Rydberg blockade on a 14-site patch of the kagome lattice, at detuning Δ = 1

14 atoms sit on a triangular grid of spacing 1 (dots are empty):
   .   1   .   2
 3   4   5   6
   7   .   8   .
 9  10  11  12
   .  13   .  14
A radius of 2.3 blockades 53 pairs. No such pair may be doubly excited. In units of half the Rabi frequency, H = −Σ σˣᵢ − Δk on the allowed configurations, where k counts excited atoms and Δ = 1. Bound the lowest energy E₀.

Bounds, including those on Hψ/ψ, ⟨k⟩ and the cliques' levels, are rounded outwards (lower ones down, upper ones up). Widths come from the printed bounds.

Keeping the blockade only inside the cliques {1,2,5,6}, {3,4,7,9,10}, {8,11,12,13,14} enlarges the space, which can only lower the energy. Each clique is then a superatom whose drive grows as √size, with lowest level −(1 + √(1 + 4×5))/2 > −2.792 and −(1 + √(1 + 4×4))/2 > −2.562, so E₀ ≥ −2×2.792 − 2.562 = −8.146.

Off-diagonal elements are ≤ 0, so E₀ ≥ min Hψ/ψ for any ψ > 0 (Barta). The N(k) configurations with k excitations leave at most F(k) atoms free to be excited. Take ψ = 0.59ᵏ. Then Hψ/ψ (last column) is lowest for an excited set that leaves the most free:
k | N | such a set | its free atoms | F | −k/0.59 − k − 0.59F ≥
0 | 1 | {} | {1…14} | 14 | −8.26
1 | 14 | {2} | {3,4,7,9…14} | 9 | −8.01
2 | 38 | {2,14} | {3,4,7,9,10} | 5 | −8.34
3 | 21 | {1,9,12} | {} | 0 | −8.09
So this ψ gives E₀ ≥ −8.34. From above, ψ = 0.6ᵏ weights the rows by N×0.36ᵏ ≈ 1, 5.04, 4.92, 0.980. The unrounded weights give ⟨k⟩ ≥ 1.492, so E₀ ≤ −(1 + 2/0.6)⟨k⟩ ≤ −6.46.

Now let ψ be any function of k. Barta gives E₀ ≥ −8.19 if every ratio r(k) = ψ(k+1)/ψ(k) has F(k)r(k) ≤ 8.19 − k − k/r(k−1). Rounding each down:
  r(0) = 8.19/14 → 0.585
  r(1) = (8.19 − 1 − 1/0.585)/9 → 0.608
  r(2) = (8.19 − 2 − 2/0.608)/5 → 0.58
and finally 8.19 − 3 − 3/0.58 ≈ 0.018 ≥ 0. This is a tridiagonal eigenproblem with squared off-diagonals (k+1)F(k) = 14, 18, 15. Rayleigh's upper bound replaces F(k) by its mean (k+1)N(k+1)/N(k), giving 14, 2²×38/14 ≈ 10.9, 3²×21/38 ≈ 4.97.

Or each excited atom brings its own factor:
atoms | neighbours | factor | true occupation ≈
2, 14 | 2: {1,5,6,8} | 0.78 | 0.39
3, 9 | 3: {1,4,5,7,9,10} | 0.64 | 0.16
1, 13 | 1: {2…8} | 0.59 | 0.06
6, 12 | 6: {1,2,4,5,8,11,12} | 0.59 | 0.11
4, 10 | 4: {1,3,5…11} | 0.51 | 0.08
7 | 7: {1,3,4,5,8,9,10,11,13} | 0.51 | 0.08
5, 11 | 5: {1,2,3,4,6,7,8,10,11,12} | 0.48 | 0.03
8 | 8: {1,2,4,5,6,7,10…14} | 0.23 | 0.01
Of the 74 configurations, none is worse than the first of these three:
  {1,9,12} excited, none free: −3 − 2/0.59 − 1/0.64 ≥ −7.953
  {2,7,12} excited, none free: −3 − 1/0.78 − 1/0.51 − 1/0.59 ≥ −7.938
  {2,4,12} excited, none free: −3 − 1/0.78 − 1/0.51 − 1/0.59 ≥ −7.938
So E₀ ≥ −7.953, against −8.34 with one factor.

Barta's and Rayleigh's bounds, each optimized separately, with parameters counted after symmetry and widths relative to the 3.9055 that driving provably gains below −3:
  ψ(k), from the two tridiagonal eigenvalues (3 parameters): [−8.1833, −6.5624], 42%
  a factor per excited atom (8 parameters): [−7.9304, −6.8550], 28%
  × a function of k (10 parameters): [−7.3710, −6.8689], 13%
  × a factor per free atom (17 parameters): [−7.0045, −6.9034], 2.6%
  × pair factors at distance 2 in the blockade graph (32 parameters): [−6.9188, −6.9053], 0.35%
  eigenvector (all 74 configurations): [−6.9056, −6.9055]

Eigenvectors also give E₀ ≥ −6.4818 at Δ = 0.75 and −7.3609 at 1.25. By concavity in Δ, the ground state's ⟨k⟩ lies between 4(6.9055 − 6.4818) = 1.6948 and 4(7.3609 − 6.9055) = 1.8216.